The order of the levels of a one-electron model of Nb

In the continuum in three dimensions, H = −½∇² + V(r) in atomic units, with V(r) = −(1 + 40/(1 + 3.3(e^(1.4r) − 1)))/r. The parameters are round model values. A level's label starts with its number of radial nodes plus ℓ + 1. In what order do the bound levels come, as 41 spin-½ particles fill them, and how short a proof does each step have?

Bounds are rounded outwards (lower ones down, upper ones up), and each staircase's heights away from the curve that it bounds, sometimes with an extra margin. Gaps between levels come from the printed numbers.

At a fixed energy ε, w = √r times the radial function obeys w″ = Qw in the variable ln r, with Q = (ℓ + ½)² + 2r²(V − ε). By Sturm's theorem its zeros count the sector's levels below ε, and raising Q can only remove zeros. So a staircase above Q can prove that one level is below ε, and a staircase below Q that the next is above. The table lists consecutive levels from a validated integration, leaving out the deepest, with the running number of states. It then gives the gap to the next level, between the middles of their intervals and relative to the lower one's binding energy, a separating ε, and the fewest steps found for the two staircases, with at most 60 each and round radii.

level | E between | states | gap | ε | steps
3s | −14.92 and −14.91 | 12 | 19% | – | none found
3p | −12.09 and −12.08 | 18 | 44% | −9 | 22 + 9
3d | −6.712 and −6.711 | 28 | 75% | −4 | 10 + 15
4s | −1.645 and −1.644 | 30 | 44% | – | none found
4p | −0.9129 and −0.9128 | 36 | 81% | −0.4 | 18 + 15
5s | −0.1696 and −0.1695 | 38 | 40% | – | none found
5p | −0.1024 and −0.1023 | 44 | 35% | −0.08 | 20 + 32
6s | −0.06608 and −0.06607 | 46 | 3.7% | – | none found
4d | −0.06365 and −0.06364 | 56 | 25% | – | none found
6p | −0.04777 and −0.04776 | 62 | – | – | –
In this model the 41 particles leave three places free in 5p.

Two of these pairs of staircases are written out below. On a step of height ±k², let a be k times its length in ln r. Then y = w′/w becomes k(y + k tanh a)/(k + y tanh a) for +k², and k(y − k tan a)/(k + y tan a) for −k². A finite first step starts w at y = k, and the last step adds a zero if it's entered with y < −k. A wall is an infinitely high step, which starts w at zero or ends the count. Each row gives the radius where a step ends, its height (proved in interval arithmetic), a, the new y and the zeros so far. The proof itself uses unrounded a and y.

For 3p < −9, Q = 2.25 − 2r + 18r² − 800r/(33e^(1.4r) − 23), and a staircase above Q must give at least two zeros:
r | height | a | y | zeros
0.0155 | 2.26 | – | 1.503 | 0
0.0255 | 1.07 | 0.5150 | 1.181 | 0
0.034 | 0.39 | 0.1797 | 0.9667 | 0
0.042 | −0.14 | 0.07906 | 0.7778 | 0
0.05 | −0.6 | 0.1351 | 0.5918 | 0
0.058 | −1.03 | 0.1506 | 0.4022 | 0
0.066 | −1.43 | 0.1545 | 0.2052 | 0
0.076 | −1.8 | 0.1893 | −0.05035 | 0
0.087 | −2.23 | 0.2019 | −0.3584 | 0
0.1 | −2.66 | 0.2271 | −0.7747 | 0
0.12 | −3.11 | 0.3215 | −1.596 | 0
0.215 | −3.71 | 1.123 | 7.729 | 1
0.35 | −5.31 | 1.123 | 0.3675 | 1
0.41 | −4.76 | 0.3452 | −0.3933 | 1
0.47 | −3.94 | 0.2711 | −1.000 | 1
0.53 | −2.91 | 0.2050 | −1.543 | 1
0.6 | −1.45 | 0.1494 | −2.136 | 1
0.68 | 0.51 | 0.08938 | −2.825 | 1
0.78 | 3.36 | 0.2515 | −3.826 | 1
0.96 | 9.51 | 0.6403 | −6.969 | 1
1.5 | 34.89 | 2.636 | 6.691 | 2
∞ | wall | – | – | 2

For 3d > −9, Q = 6.25 − 2r + 18r² − 800r/(33e^(1.4r) − 23), and a staircase below Q must give no zeros:
r | height | a | y | zeros
0.078 | 1.68 | – | 1.296 | 0
0.115 | 0.42 | 0.2516 | 0.9752 | 0
0.15 | −0.43 | 0.1742 | 0.6814 | 0
0.19 | −1.06 | 0.2434 | 0.3657 | 0
0.41 | −1.57 | 0.9637 | −1.013 | 0
0.51 | −0.77 | 0.1915 | −1.524 | 0
0.64 | 0.72 | 0.1927 | −2.070 | 0
0.87 | 3.49 | 0.5736 | −2.587 | 0
∞ | 10.27 | – | k ≈ 3.205 | 0

For 3d < −4, Q = 6.25 − 2r + 8r² − 800r/(33e^(1.4r) − 23), and a staircase above Q must give at least one zero:
r | height | a | y | zeros
0.086 | 6.26 | – | 2.502 | 0
0.14 | 1.3 | 0.5556 | 1.460 | 0
0.195 | −0.4 | 0.2096 | 0.8891 | 0
0.26 | −1.49 | 0.3512 | 0.3488 | 0
0.46 | −2.21 | 0.8482 | −1.056 | 0
0.56 | −1.45 | 0.2369 | −1.709 | 0
0.7 | 0.15 | 0.08642 | −2.703 | 0
0.92 | 3.57 | 0.5164 | −5.634 | 0
1.6 | 19.07 | 2.417 | 4.953 | 1
∞ | wall | – | – | 1

For 4s > −4, Q = 0.25 − 2r + 8r² − 800r/(33e^(1.4r) − 23), and a staircase below Q must give at most three zeros:
r | height | a | y | zeros
0.0017 | 0.11 | – | 0.3317 | 0
0.0043 | −0.1 | 0.2935 | 0.1793 | 0
0.0073 | −0.33 | 0.3040 | −0.0008738 | 0
0.0115 | −0.65 | 0.3664 | −0.3104 | 0
0.0175 | −1.08 | 0.4363 | −0.9236 | 0
0.027 | −1.72 | 0.5687 | −3.204 | 0
0.067 | −3.9 | 1.795 | 0.6727 | 1
0.089 | −4.82 | 0.6234 | −0.7423 | 1
0.12 | −5.87 | 0.7241 | −3.957 | 1
0.66 | −8.55 | 4.985 | 1.114 | 3
0.82 | −6.37 | 0.5478 | −0.3354 | 3
1 | −4.11 | 0.4023 | −1.289 | 3
1.25 | −0.97 | 0.2198 | −2.132 | 3
1.9 | 4.25 | 0.8632 | −2.492 | 3
∞ | 21.94 | – | k ≈ 4.684 | 3